Replacing the repulsion by a one-electron potential: a lower bound on the ground-state energy of Ag³⁸⁺

In Ag³⁸⁺, N = 9 electrons move around a fixed nucleus of charge Z = 47. In atomic units their nonrelativistic Hamiltonian is H = Σ h_i + Σ 1/r_ij, with h = −½∇² − Z/r and the second sum over the 36 pairs. We bound the ground-state energy E in the continuum, by a method that needs only a one-electron problem, however many electrons there are. The final bounds have been verified with all rounding errors included, and the other numbers are only computed. Proved bounds are rounded outwards, and the windows and percentages based on them come from the printed numbers. Some other working uses unrounded values, so its last digits may not match, and a number printed as zero may only be small.

The Hartree–Fock state 1s² 2s² 2p⁵ ²P° gives E ≤ −3817.7. Let ρ be its spherically averaged density. Its repulsion, 312.7, is the classical energy of ρ, 382.8, less an exchange energy of 70.0, in which we include the electrons' interaction with themselves. Here it is by shells, with each pair's exchange divided equally.
shell | electrons | mean radius | mean of ρ | mean of ρ^(1/3) | exchange per electron
n = 1 | 2 | 0.0323 | 9255 | 18.5 | 15.8
n = 2 | 7 | 0.122 | 728 | 7.07 | 5.49

Onsager's lemma
Smear each electron into a Gaussian charge, proportional to exp(−|x − r_i|²/a²), whose width a may depend on its distance from the nucleus. Two such charges, of widths a and a′, repel by erf(r/√(a² + a′²))/r, which is less than 1/r, and each has a self-energy of 1/(√(2π) a). Now take any fixed screening charge σ. The smeared electrons minus σ have a nonnegative Coulomb energy, and expanding that gives Σ 1/r_ij ≥ Σ U(r_i) − C. Here C is the Coulomb energy of σ, and U is a smeared electron's energy in the field of σ, less its self-energy. If σ is a sum of Gaussians on the nucleus, with charges q_k and widths b_k, then
U(r) = Σ q_k erf(r/√(a² + b_k²))/r − 1/(√(2π) a), and C = Σ_jk q_j q_k/√(π(b_j² + b_k²)).
So E is at least the sum of the N lowest levels of h + U, counted with spin (an electron with no bound level left goes to the edge of the continuum), less C.

The distance of this bound from the Hartree–Fock energy has three parts. The smearing costs each electron the amount by which U falls short of the potential of σ, where the Hartree–Fock state saves only its exchange energy. The mismatch is the Coulomb energy of ρ − σ. The relaxation is how far the lowest levels of h + U lie below its mean in the Hartree–Fock orbitals.

One width for all
For σ, take one Gaussian for each shell, with that shell's charge and with b = (√π/2) times its mean radius. That makes b = 0.029 and 0.11. In a uniform density ρ, smearing costs an electron πρa² + 1/(√(2π) a), which is least at a = 0.399ρ^(−1/3), where it is 1.5ρ^(1/3). The mean of ρ over all the electrons is 2623, which suggests a = 0.029. The true density varies within that distance, so we try some larger widths too.
a | N/(√(2π) a) | cost of smearing | bound
0.029 | 123.8 | 161.3 | −3910.6
0.043 | 83.5 | 152.1 | −3901.4
0.064 | 56.1 | 174.1 | −3923.9
The best is a = 0.043. Its distance from the Hartree–Fock energy is 152.1 − 70.0 for the smearing, plus 1.4 for the mismatch and 0.1 for the relaxation.

A width that depends on position
The cost of smearing per electron is 31.9 for n = 1 and 12.6 for n = 2. With the right width everywhere, 1.5ρ^(1/3) suggests 27.7 and 10.6, or 130 in all. The width at one radius affects U only at that radius, so the best rule is simply to maximize U at each r.
r | σ(r) | 0.399σ^(−1/3) | best a | potential of σ | best U
0.016 | 11787 | 0.018 | 0.020 | 142 | 110
0.032 | 5226 | 0.023 | 0.025 | 125 | 99.9
0.12 | 287 | 0.060 | 0.059 | 67.8 | 57.9
0.24 | 8.09 | 0.20 | 0.12 | 37.4 | 33.0
We compare the best a with a straight line roughly matched to it, and with a flatter and a steeper line.
width | cost of smearing | bound
a = 0.013 + 0.19r | 147.6 | −3896.8
a = 0.013 + 0.37r | 127.9 | −3877.1
a = 0.013 + 0.6r | 138.6 | −3887.9
the best at each r | 127.4 | −3876.6
We use the best width from now on. The distance from the Hartree–Fock energy is 127.4 − 70.0 for the smearing, plus 1.4 for the mismatch and 0.1 for the relaxation.

Improving the screening charge, step 1
The bound is stationary in σ when σ equals the smeared density of the electrons that fill the levels of h + U. That isn't the Hartree–Fock density, since U isn't the Hartree–Fock field, and the smearing spreads the charge. So we scan for a better σ, solving again for every try. We raise and lower each Gaussian's width and charge in turn, by three different amounts, and move two different amounts of charge each way between neighbouring Gaussians. Taking each change at its best amount, we list the two best changes and two others drawn at random. We make the best change if it gains at least 0.15% of the distance from the Hartree–Fock energy, and at least one unit in the bound's last printed digit. We also compare σ with the smeared density, though the scan doesn't use that comparison.
charge within a radius | 0.015 | 0.035 | 0.13 | 0.28
of σ | 0.19 | 1.35 | 6.03 | 8.97
of the smeared electrons | 0.16 | 1.11 | 5.72 | 8.68
Of the scan's 28 tries, these four include the best.
try | gain
change the width 0.029 to 0.035 | 0.91
lower the charge of the Gaussian of width 0.029 to 1.7 | 1.02
raise the charge of the Gaussian of width 0.029 to 2.15 | −1.38
change the width 0.11 to 0.1 | −2.93
So we lower the charge of the Gaussian of width 0.029 to 1.7. The bound is −3875.6. Its distance from the Hartree–Fock energy is 124.0 − 70.0 for the smearing, plus 3.5 for the mismatch and 0.3 for the relaxation.

Improving the screening charge, step 2
charge within a radius | 0.015 | 0.035 | 0.13 | 0.28
of σ | 0.16 | 1.17 | 5.73 | 8.67
of the smeared electrons | 0.15 | 1.07 | 5.74 | 8.68
Of the scan's 28 tries, these four include the best.
try | gain
change the width 0.029 to 0.031 | 0.11
raise the charge of the Gaussian of width 0.029 to 1.85 | −0.22
change the width 0.11 to 0.1 | −1.03
raise the charge of the Gaussian of width 0.11 to 7.5 | −0.60
So we change the width 0.029 to 0.031. The bound is −3875.5. Its distance from the Hartree–Fock energy is 122.7 − 70.0 for the smearing, plus 4.7 for the mismatch and 0.3 for the relaxation.

Improving the screening charge, step 3
None of the scan's 28 tries raises the bound, so we keep σ as it is.

The proof
The screening charge has q = 1.7 with b = 0.031 and q = 7 with b = 0.11, so C ≤ 332.40. For a fixed width U falls with r, so its values on a fine grid give a step function below it. Counting the nodes of the radial equation for each l (Sturm) then proves these lower bounds on the levels, and that no other level is below the last of them.
level | electrons | Hartree–Fock orbital energy | level of h + U ≥
1s | 2 | −1006.55 | −1013.01
2s | 2 | −218.52 | −221.18
2p | 5 | −210.98 | −215.03
These sum to −3543.53 over the electrons. So −3876.0 ≤ E ≤ −3817.7. The window of 58.3 is 1.5% of the energy, and 0.83 times the exchange energy. The grid and the rounding account for 0.5 of it.

A second case, with the same method and notation
In Pd¹⁸⁺, N = 28 electrons move around a fixed nucleus of charge Z = 46. In atomic units their nonrelativistic Hamiltonian is H = Σ h_i + Σ 1/r_ij, with h = −½∇² − Z/r and the second sum over the 378 pairs. We bound the ground-state energy E in the continuum, by a method that needs only a one-electron problem, however many electrons there are.

The Hartree–Fock state 1s² 2s² 2p⁶ 3s² 3p⁶ 3d¹⁰ ¹S gives E ≤ −4811.8. Let ρ be its spherically averaged density. Its repulsion, 1317.6, is the classical energy of ρ, 1442.4, less an exchange energy of 124.8, in which we include the electrons' interaction with themselves. Here it is by shells, with each pair's exchange divided equally.
shell | electrons | mean radius | mean of ρ | mean of ρ^(1/3) | exchange per electron
n = 1 | 2 | 0.0331 | 8899 | 18.4 | 15.8
n = 2 | 8 | 0.128 | 754 | 7.64 | 6.00
n = 3 | 18 | 0.361 | 97.5 | 3.42 | 2.51

One width for all
For σ, take one Gaussian for each shell, with that shell's charge and with b = (√π/2) times its mean radius. That makes b = 0.029, 0.11 and 0.32. The mean of ρ over all the electrons is 914, which suggests a = 0.041. The true density varies within that distance, so we try some larger widths too.
a | N/(√(2π) a) | cost of smearing | bound
0.041 | 272.4 | 352.8 | −5042.8
0.062 | 180.2 | 330.1 | −5020.0
0.09 | 124.1 | 376.3 | −5067.5
The best is a = 0.062. Its distance from the Hartree–Fock energy is 330.1 − 124.8 for the smearing, plus 1.8 for the mismatch and 1.0 for the relaxation.

A width that depends on position
The cost of smearing per electron is 42.5 for n = 1, 13.8 for n = 2 and 7.47 for n = 3. With the right width everywhere, 1.5ρ^(1/3) suggests 27.6, 11.5 and 5.13, or 239 in all.
r | σ(r) | 0.399σ^(−1/3) | best a | potential of σ | best U
0.033 | 5118 | 0.023 | 0.025 | 197 | 172
0.13 | 351 | 0.057 | 0.056 | 131 | 121
0.36 | 27.8 | 0.13 | 0.13 | 72.2 | 67.6
We compare the best a with a straight line roughly matched to it, and with a flatter and a steeper line.
width | cost of smearing | bound
a = 0.013 + 0.16r | 294.3 | −4983.4
a = 0.013 + 0.32r | 240.3 | −4929.2
a = 0.013 + 0.52r | 274.4 | −4963.6
the best at each r | 239.4 | −4928.3
We use the best width from now on. The distance from the Hartree–Fock energy is 239.4 − 124.8 for the smearing, plus 1.8 for the mismatch and 0.1 for the relaxation.

Improving the screening charge, step 1
charge within a radius | 0.035 | 0.13 | 0.38 | 0.8
of σ | 1.39 | 7.43 | 20.44 | 27.89
of the smeared electrons | 1.14 | 7.01 | 19.95 | 27.48
Of the scan's 44 tries, these four include the best.
try | gain
change the width 0.029 to 0.035 | 0.99
lower the charge of the Gaussian of width 0.029 to 1.7 | 1.69
lower the charge of the Gaussian of width 0.11 to 7.5 | 1.12
lower the charge of the Gaussian of width 0.32 to 16.5 | −0.97
So we lower the charge of the Gaussian of width 0.029 to 1.7. The bound is −4926.6. Its distance from the Hartree–Fock energy is 236.0 − 124.8 for the smearing, plus 2.9 for the mismatch and 0.6 for the relaxation.

Improving the screening charge, step 2
The best of the scan's 44 tries is to change the width 0.029 to 0.031. It would gain only 0.13, so we keep σ as it is.

The proof
The screening charge has q = 1.7 with b = 0.029, q = 8 with b = 0.11 and q = 18 with b = 0.32, so C ≤ 1398.35. For a fixed width U falls with r, so its values on a fine grid give a step function below it. Counting the nodes of the radial equation for each l (Sturm) then proves these lower bounds on the levels, and that no other level is below the last of them.
level | electrons | Hartree–Fock orbital energy | level of h + U ≥
1s | 2 | −891.21 | −893.17
2s | 2 | −145.42 | −145.59
2p | 6 | −136.07 | −137.60
3s | 2 | −40.79 | −41.32
3p | 6 | −36.99 | −37.96
3d | 10 | −30.11 | −31.54
These sum to −3528.92 over the electrons. So −4927.3 ≤ E ≤ −4811.8. The window of 115.5 is 2.4% of the energy, and 0.93 times the exchange energy. The grid and the rounding account for 0.7 of it.

A third case, with the same method and notation
In Pd¹⁰⁺, N = 36 electrons move around a fixed nucleus of charge Z = 46. In atomic units their nonrelativistic Hamiltonian is H = Σ h_i + Σ 1/r_ij, with h = −½∇² − Z/r and the second sum over the 630 pairs. We bound the ground-state energy E in the continuum, by a method that needs only a one-electron problem, however many electrons there are.

The Hartree–Fock state 1s² 2s² 2p⁶ 3s² 3p⁶ 3d¹⁰ 4s² 4p⁶ ¹S gives E ≤ −4909.4. Let ρ be its spherically averaged density. Its repulsion, 1610.4, is the classical energy of ρ, 1743.0, less an exchange energy of 132.6, in which we include the electrons' interaction with themselves. Here it is by shells, with each pair's exchange divided equally.
shell | electrons | mean radius | mean of ρ | mean of ρ^(1/3) | exchange per electron
n = 1 | 2 | 0.0331 | 8934 | 18.4 | 15.8
n = 2 | 8 | 0.128 | 759 | 7.65 | 6.02
n = 3 | 18 | 0.367 | 97.0 | 3.44 | 2.54
n = 4 | 8 | 0.939 | 25.6 | 1.28 | 0.903

One width for all
For σ, take one Gaussian for each shell, with that shell's charge and with b = (√π/2) times its mean radius. That makes b = 0.029, 0.11, 0.33 and 0.83. The mean of ρ over all the electrons is 719, which suggests a = 0.045. The true density varies within that distance, so we try some larger widths too.
a | N/(√(2π) a) | cost of smearing | bound
0.045 | 319.2 | 412.6 | −5192.3
0.067 | 214.4 | 383.1 | −5162.9
0.098 | 146.6 | 430.8 | −5213.0
The best is a = 0.067. Its distance from the Hartree–Fock energy is 383.1 − 132.6 for the smearing, plus 1.8 for the mismatch and 1.3 for the relaxation.

A width that depends on position
The cost of smearing per electron is 45.0 for n = 1, 14.4 for n = 2, 7.13 for n = 3 and 6.22 for n = 4. With the right width everywhere, 1.5ρ^(1/3) suggests 27.7, 11.5, 5.15 and 1.91, or 255 in all.
r | σ(r) | 0.399σ^(−1/3) | best a | potential of σ | best U
0.033 | 5112 | 0.023 | 0.025 | 206 | 181
0.13 | 347 | 0.057 | 0.057 | 140 | 130
0.37 | 27.7 | 0.13 | 0.13 | 80.4 | 75.8
0.94 | 0.724 | 0.44 | 0.36 | 37.4 | 35.9
We compare the best a with a straight line roughly matched to it, and with a flatter and a steeper line.
width | cost of smearing | bound
a = 0.013 + 0.16r | 317.7 | −5097.2
a = 0.013 + 0.31r | 257.3 | −5036.2
a = 0.013 + 0.5r | 288.3 | −5067.6
the best at each r | 255.5 | −5034.4
We use the best width from now on. The distance from the Hartree–Fock energy is 255.5 − 132.6 for the smearing, plus 1.8 for the mismatch and 0.4 for the relaxation.

Improving the screening charge, step 1
charge within a radius | 0.035 | 0.13 | 0.4 | 1 | 2.1
of σ | 1.39 | 7.38 | 21.37 | 32.74 | 35.96
of the smeared electrons | 1.15 | 7.11 | 21.34 | 32.37 | 35.87
Of the scan's 60 tries, these four include the best.
try | gain
change the width 0.029 to 0.027 | −0.87
change the width 0.029 to 0.035 | 0.89
lower the charge of the Gaussian of width 0.029 to 1.7 | 0.95
lower the charge of the Gaussian of width 0.83 to 7.5 | 0.04
So we lower the charge of the Gaussian of width 0.029 to 1.7. The bound is −5033.5. Its distance from the Hartree–Fock energy is 252.2 − 132.6 for the smearing, plus 3.3 for the mismatch and 1.2 for the relaxation.

Improving the screening charge, step 2
The best of the scan's 60 tries is to change the width 0.029 to 0.031. It would gain only 0.10, so we keep σ as it is.

The proof
The screening charge has q = 1.7 with b = 0.029, q = 8 with b = 0.11, q = 18 with b = 0.33 and q = 8 with b = 0.83, so C ≤ 1687.22. For a fixed width U falls with r, so its values on a fine grid give a step function below it. Counting the nodes of the radial equation for each l (Sturm) then proves these lower bounds on the levels, and that no other level is below the last of them.
level | electrons | Hartree–Fock orbital energy | level of h + U ≥
1s | 2 | −880.81 | −884.19
2s | 2 | −135.53 | −136.36
2p | 6 | −126.09 | −128.43
3s | 2 | −31.58 | −31.93
3p | 6 | −27.74 | −28.58
3d | 10 | −20.73 | −22.14
4s | 2 | −10.21 | −10.72
4p | 6 | −8.76 | −9.53
These sum to −3347.04 over the electrons. So −5034.3 ≤ E ≤ −4909.4. The window of 124.9 is 2.5% of the energy, and 0.94 times the exchange energy. The grid and the rounding account for 0.8 of it.

A fourth case, with the same method and notation
In Pd⁷⁺, N = 39 electrons move around a fixed nucleus of charge Z = 46. In atomic units their nonrelativistic Hamiltonian is H = Σ h_i + Σ 1/r_ij, with h = −½∇² − Z/r and the second sum over the 741 pairs. We bound the ground-state energy E in the continuum, by a method that needs only a one-electron problem, however many electrons there are.

The Hartree–Fock state 1s² 2s² 2p⁶ 3s² 3p⁶ 3d¹⁰ 4s² 4p⁶ 4d³ ⁴F gives E ≤ −4924.9. Let ρ be its spherically averaged density. Its repulsion, 1709.4, is the classical energy of ρ, 1844.6, less an exchange energy of 135.3, in which we include the electrons' interaction with themselves. Here it is by shells, with each pair's exchange divided equally.
shell | electrons | mean radius | mean of ρ | mean of ρ^(1/3) | exchange per electron
n = 1 | 2 | 0.0331 | 8929 | 18.4 | 15.8
n = 2 | 8 | 0.128 | 759 | 7.66 | 6.03
n = 3 | 18 | 0.368 | 96.7 | 3.43 | 2.54
n = 4 | 11 | 1.02 | 19.3 | 1.23 | 0.892

One width for all
For σ, take one Gaussian for each shell, with that shell's charge and with b = (√π/2) times its mean radius. That makes b = 0.029, 0.11, 0.33 and 0.9. The mean of ρ over all the electrons is 664, which suggests a = 0.046. The true density varies within that distance, so we try some larger widths too.
a | N/(√(2π) a) | cost of smearing | bound
0.046 | 338.2 | 434.9 | −5227.9
0.069 | 225.5 | 401.6 | −5194.7
0.1 | 155.6 | 447.9 | −5243.5
The best is a = 0.069. Its distance from the Hartree–Fock energy is 401.6 − 135.3 for the smearing, plus 1.8 for the mismatch and 1.6 for the relaxation.

A width that depends on position
The cost of smearing per electron is 46.1 for n = 1, 14.6 for n = 2, 7.02 for n = 3 and 6.00 for n = 4. With the right width everywhere, 1.5ρ^(1/3) suggests 27.7, 11.5, 5.15 and 1.85, or 260 in all.
r | σ(r) | 0.399σ^(−1/3) | best a | potential of σ | best U
0.033 | 5112 | 0.023 | 0.025 | 209 | 184
0.13 | 347 | 0.057 | 0.057 | 143 | 133
0.37 | 27.9 | 0.13 | 0.13 | 83.2 | 78.7
1 | 0.798 | 0.43 | 0.37 | 37.7 | 36.2
We compare the best a with a straight line roughly matched to it, and with a flatter and a steeper line.
width | cost of smearing | bound
a = 0.013 + 0.16r | 324.6 | −5117.3
a = 0.013 + 0.31r | 262.3 | −5054.3
a = 0.013 + 0.5r | 295.0 | −5087.4
the best at each r | 260.5 | −5052.5
We use the best width from now on. The distance from the Hartree–Fock energy is 260.5 − 135.3 for the smearing, plus 1.8 for the mismatch and 0.4 for the relaxation.

Improving the screening charge, step 1
charge within a radius | 0.035 | 0.13 | 0.4 | 1.1 | 2.2
of σ | 1.39 | 7.38 | 21.42 | 34.67 | 38.92
of the smeared electrons | 1.15 | 7.11 | 21.44 | 34.50 | 38.75
Of the scan's 60 tries, these four include the best.
try | gain
change the width 0.029 to 0.035 | 0.89
lower the charge of the Gaussian of width 0.029 to 1.7 | 0.88
raise the charge of the Gaussian of width 0.11 to 8.5 | −2.72
change the width 0.9 to 0.84 | −0.68
So we change the width 0.029 to 0.035. The bound is −5051.6. Its distance from the Hartree–Fock energy is 256.9 − 135.3 for the smearing, plus 4.4 for the mismatch and 0.5 for the relaxation.

Improving the screening charge, step 2
charge within a radius | 0.042 | 0.13 | 0.4 | 1.1 | 2.2
of σ | 1.51 | 7.38 | 21.42 | 34.67 | 38.92
of the smeared electrons | 1.49 | 7.14 | 21.46 | 34.51 | 38.75
Of the scan's 60 tries, these four include the best.
try | gain
lower the charge of the Gaussian of width 0.035 to 1.85 | 0.19
change the width 0.11 to 0.12 | −0.25
move a charge of 2 from the width 0.33 to the width 0.11 | −10.93
change the width 0.9 to 0.97 | 0.08
So we lower the charge of the Gaussian of width 0.035 to 1.85. The bound is −5051.4. Its distance from the Hartree–Fock energy is 255.4 − 135.3 for the smearing, plus 5.3 for the mismatch and 0.9 for the relaxation.

Improving the screening charge, step 3
The best of the scan's 60 tries is to change the width 0.035 to 0.033. It would gain only 0.08, so we keep σ as it is.

The proof
The screening charge has q = 1.85 with b = 0.035, q = 8 with b = 0.11, q = 18 with b = 0.33 and q = 11 with b = 0.9, so C ≤ 1809.55. For a fixed width U falls with r, so its values on a fine grid give a step function below it. Counting the nodes of the radial equation for each l (Sturm) then proves these lower bounds on the levels, and that no other level is below the last of them.
level | electrons | Hartree–Fock orbital energy | level of h + U ≥
1s | 2 | −877.96 | −881.25
2s | 2 | −132.65 | −132.48
2p | 6 | −123.21 | −124.35
3s | 2 | −28.82 | −28.65
3p | 6 | −24.98 | −25.26
3d | 10 | −17.96 | −18.78
4s | 2 | −7.84 | −8.08
4p | 6 | −6.46 | −6.92
4d | 3 | −4.50 | −4.91
These sum to −3242.63 over the electrons. So −5052.2 ≤ E ≤ −4924.9. The window of 127.3 is 2.6% of the energy, and 0.94 times the exchange energy. The grid and the rounding account for 0.8 of it.